Bazley's bounds for two electrons on a ring

Two spin-polarized electrons on a ring have H = ½(p₁² + p₂²) + V, with V = 1/r along the chord r, for unit radius. For a radius of 1 bohr the energy is E hartree. E is the lowest level with total angular momentum 1.

Bounds are rounded outwards (lower ones down, upper ones up). Gaps and other percentages come from the printed numbers.

Write the state as f(r) times the free state with momenta 0 and 1. On f, H = 1/2 + K + V, and means ⟨…⟩ have the weight r²/(4 − r²)^(1/2) on [0, 2]. Here Krᵏ = ¼k(k + 2) rᵏ − k(k + 1) rᵏ⁻², so Kr² = −6 + 2r² and Kr⁴ = −20r² + 6r⁴. ⟨Krᵏ⟩ = 0 and ⟨r⟩ = μ = (16/3)/π ≈ 1.697653 give ⟨r⁻¹⟩ = (3/8)μ, ⟨r²⟩ = 3, ⟨r³⟩ = (16/5)μ, ⟨r⁴⟩ = 10, ⟨r⁵⟩ = (384/35)μ, ⟨r⁶⟩ = 35, ⟨r⁷⟩ = (4096/105)μ, ⟨r⁸⟩ = 126 and ⟨r⁹⟩ = (32768/231)μ.

K has eigenfunctions f₀ = 1, f₁ = 1 − (1/3)r² and f₂ = 1 − r² + (1/5)r⁴, at 0, 2 and 6, and ⟨f₁²⟩ = ⟨1 − (2/3)r² + (1/9)r⁴⟩ = 1 − 2 + 10/9 = 1/9 and ⟨f₂²⟩ = ⟨1 − 2r² + (7/5)r⁴ − (2/5)r⁶ + (1/25)r⁸⟩ = 1 − 6 + 14 − 14 + 126/25 = 1/25. If P projects on the first n, Schwarz's inequality gives Bazley's V ≥ P(PV⁻¹P)⁻¹P. K plus this smaller operator is an n × n matrix with all other levels untouched, so its levels are lower bounds. V⁻¹ = r needs
⟨f₀|r|f₀⟩ = ⟨r⟩ = μ
⟨f₀|r|f₁⟩ = ⟨r − (1/3)r³⟩ = μ − (16/15)μ = −(1/15)μ
⟨f₁|r|f₁⟩ = ⟨r − (2/3)r³ + (1/9)r⁵⟩ = μ − (32/15)μ + (128/105)μ = (3/35)μ
⟨f₀|r|f₂⟩ = ⟨r − r³ + (1/5)r⁵⟩ = μ − (16/5)μ + (384/175)μ = −(1/175)μ
⟨f₁|r|f₂⟩ = ⟨r − (4/3)r³ + (8/15)r⁵ − (1/15)r⁷⟩ = μ − (64/15)μ + (1024/175)μ − (4096/1575)μ = −(1/63)μ
⟨f₂|r|f₂⟩ = ⟨r − 2r³ + (7/5)r⁵ − (2/5)r⁷ + (1/25)r⁹⟩ = μ − (32/5)μ + (384/25)μ − (8192/525)μ + (32768/5775)μ = (1/33)μ.
Normalized, V⁻¹ ≈ [[1.698, −0.3395, −0.04850], [−0.3395, 1.310, −0.4042], [−0.04850, −0.4042, 1.286]], which is inverted before rounding.
n = 1 gives the level 1/(μ) ≈ 0.589 < 2, so E − 1/2 ≥ 0.589.
For n = 2, inverting and adding K gives [[0.621, 0.161], [0.161, 2.805]], with lowest eigenvalue 1.713 − √(1.092² + 0.161²) ≈ 0.609 < 6, so E − 1/2 ≥ 0.609.
For n = 3, inverting and adding K gives [[0.6292, 0.1888, 0.0831], [0.1888, 2.9022, 0.2907], [0.0831, 0.2907, 6.8720]], with lowest eigenvalue 0.613 < 12, so E − 1/2 ≥ 0.613.

From above, ⟨1/r − (1/3)r⟩ = (3/8)μ − (1/3)μ = (1/24)μ and ⟨1/r − (2/3)r + (1/9)r³⟩ = (3/8)μ − (2/3)μ + (16/45)μ = (23/360)μ give the Ritz matrix [[0.637, 0.212], [0.212, 2.976]], with lowest eigenvalue 1.8065 − √(1.1695² + 0.212²) ≈ 0.618. Here are the bounds on E − 1/2, with gaps relative to V's shift of this level, about 0.616.
n | lower | upper | gap
1 | 0.589 | 0.637 | 7.8%
2 | 0.6094 | 0.6176 | 1.3%
4 | 0.6142 | 0.6161 | 0.31%
8 | 0.61548 | 0.61590 | 0.068%
16 | 0.615775 | 0.615875 | 0.016%
32 | 0.615848 | 0.615873 | 0.0041%
The last step divides the gap by 0.016/0.0041 ≈ 3.9 ≈ 2^2.0, and 96% of the rest is the lower bound's, measured from the middle of the final enclosure. Even functions miss the cusp f′(0)/f(0) = 1/2. Inner projections and Rayleigh–Ritz on 4 powers of r, odd ones included (10 ms), give 0.615871965 ≤ E − 1/2 ≤ 0.615871976. Altogether 1.115871965 ≤ E ≤ 1.115871976.